Two equal rooms joined by one door

The hard box 0 < x < 8, 0 < y < 5 has a thin hard wall at x = 4, open for 1 < y < 2. Bound the lowest levels of the continuum −∇².

Bounds, including those on the lowest level's shift, are rounded outwards (lower ones down, upper ones up). Gaps and the shift come from the printed numbers.

Without the wall, the first levels are 89π²/1600 = 0.5490 and 41π²/400 = 1.011634. With the door shut, the first is 41π²/400 = 1.011634. At energy E, the mode sin qy with q = mπ/5 has κ = √(q² − E), and with unit value at the wall and zero at both ends, its slope drops there by D = 2κ coth 4κ.

Weinstein's method lowers the levels by relaxing ψ = 0 on the wall to the single condition ∫gψ dy = 0. Take g = 1 on (0, 0.75), 7 on (0.75, 1), 12 on (2, 2.25) and 3 on (2.25, 5), so that G = ∫g sin qy dy = [1 + 6 cos(3q/4) − 7 cos(q) + 12 cos(2q) − 9 cos(9q/4) − 3 cos(5q)]/q. At E = 0.956:

m | κ | D | G | G²/D ≤
1 | 0.74914i | −10.26 | 9.523 | −8.838
2 | 0.7894 | 1.585 | −1.421 | 1.274
3 | 1.6115 | 3.223 | 0.785 | 0.192
4 | 2.3153 | 4.631 | −0.702 | 0.107
5 | 2.9856 | 5.971 | 3.945 | 2.607
6 | 3.641 | 7.282 | 1.845 | 0.468
7 | 4.288 | 8.576 | −0.330 | 0.013
8 | 4.9305 | 9.861 | −4.279 | 1.857
9 | 5.5697 | 11.139 | −1.6920 | 0.258
10 | 6.207 | 12.41 | 0.477 | 0.019

The later terms add at most 1.989, for a total of at most −0.054. A negative total means that the constraint removes the one level below E, so λ₁ ≥ 0.956. From above, let ψ solve −∇²ψ = Eψ in each room. Across the door it is piecewise linear, with 0 at the ends and 1 at 1.5. Its transform is F = [−2 sin(q) + 4 sin(3q/2) − 2 sin(2q)]/q². At E = 0.988:

m | κ | D | F | F²D ≤
1 | 0.770205i | −25.316 | 0.4012 | −4.074
2 | 0.7689 | 1.544 | 0.460 | 0.327
3 | 1.6016 | 3.203 | 0.143 | 0.066
4 | 2.3084 | 4.617 | −0.2572 | 0.306
5 | 2.980 | 5.960 | −0.4053 | 0.980
6 | 3.6365 | 7.273 | −0.2166 | 0.342
7 | 4.2844 | 8.569 | 0.1015 | 0.089
8 | 4.9273 | 9.855 | 0.2724 | 0.732
9 | 5.567 | 11.134 | 0.19744 | 0.435
11 | 6.840 | 13.68 | −0.132 | 0.239

The modes that the table skips have F = 0. The later terms add at most 0.410, for a total of at most −0.148. This has the sign of ∫|∇ψ|² − Eψ², so λ₁ ≤ 0.988. With several functions of each kind the sums become matrices, whose negative eigenvalues count the levels. The first row below starts afresh, with a constant g on each piece of wall and a single hat function in each door, and later rows subdivide these, most finely near the wall's tips. Levels that the first row already fixes to within 0.05% are left out.

functions g, ψ | λ₁ | λ₃ | λ₅ | λ₁'s gap/shift | time
2, 1 | 0.913 to 0.988 | 1.91 to 2.16 | 2.50 to 2.76 | 218% | 0.2 s
7, 3 | 0.970 to 0.982 | 2.122 to 2.147 | 2.683 to 2.730 | 35% | 0.2 s
14, 7 | 0.9757 to 0.9783 | 2.134 to 2.141 | 2.704 to 2.715 | 7.5% | 0.3 s
29, 17 | 0.97697 to 0.97717 | 2.137 to 2.139 | 2.709 to 2.711 | 0.58% | 0.5 s

The shift of λ₁ from the shut room is 0.03446 to 0.03467, and the table divides by the first. This shift is also the splitting from the lowest odd state, since that ignores the door.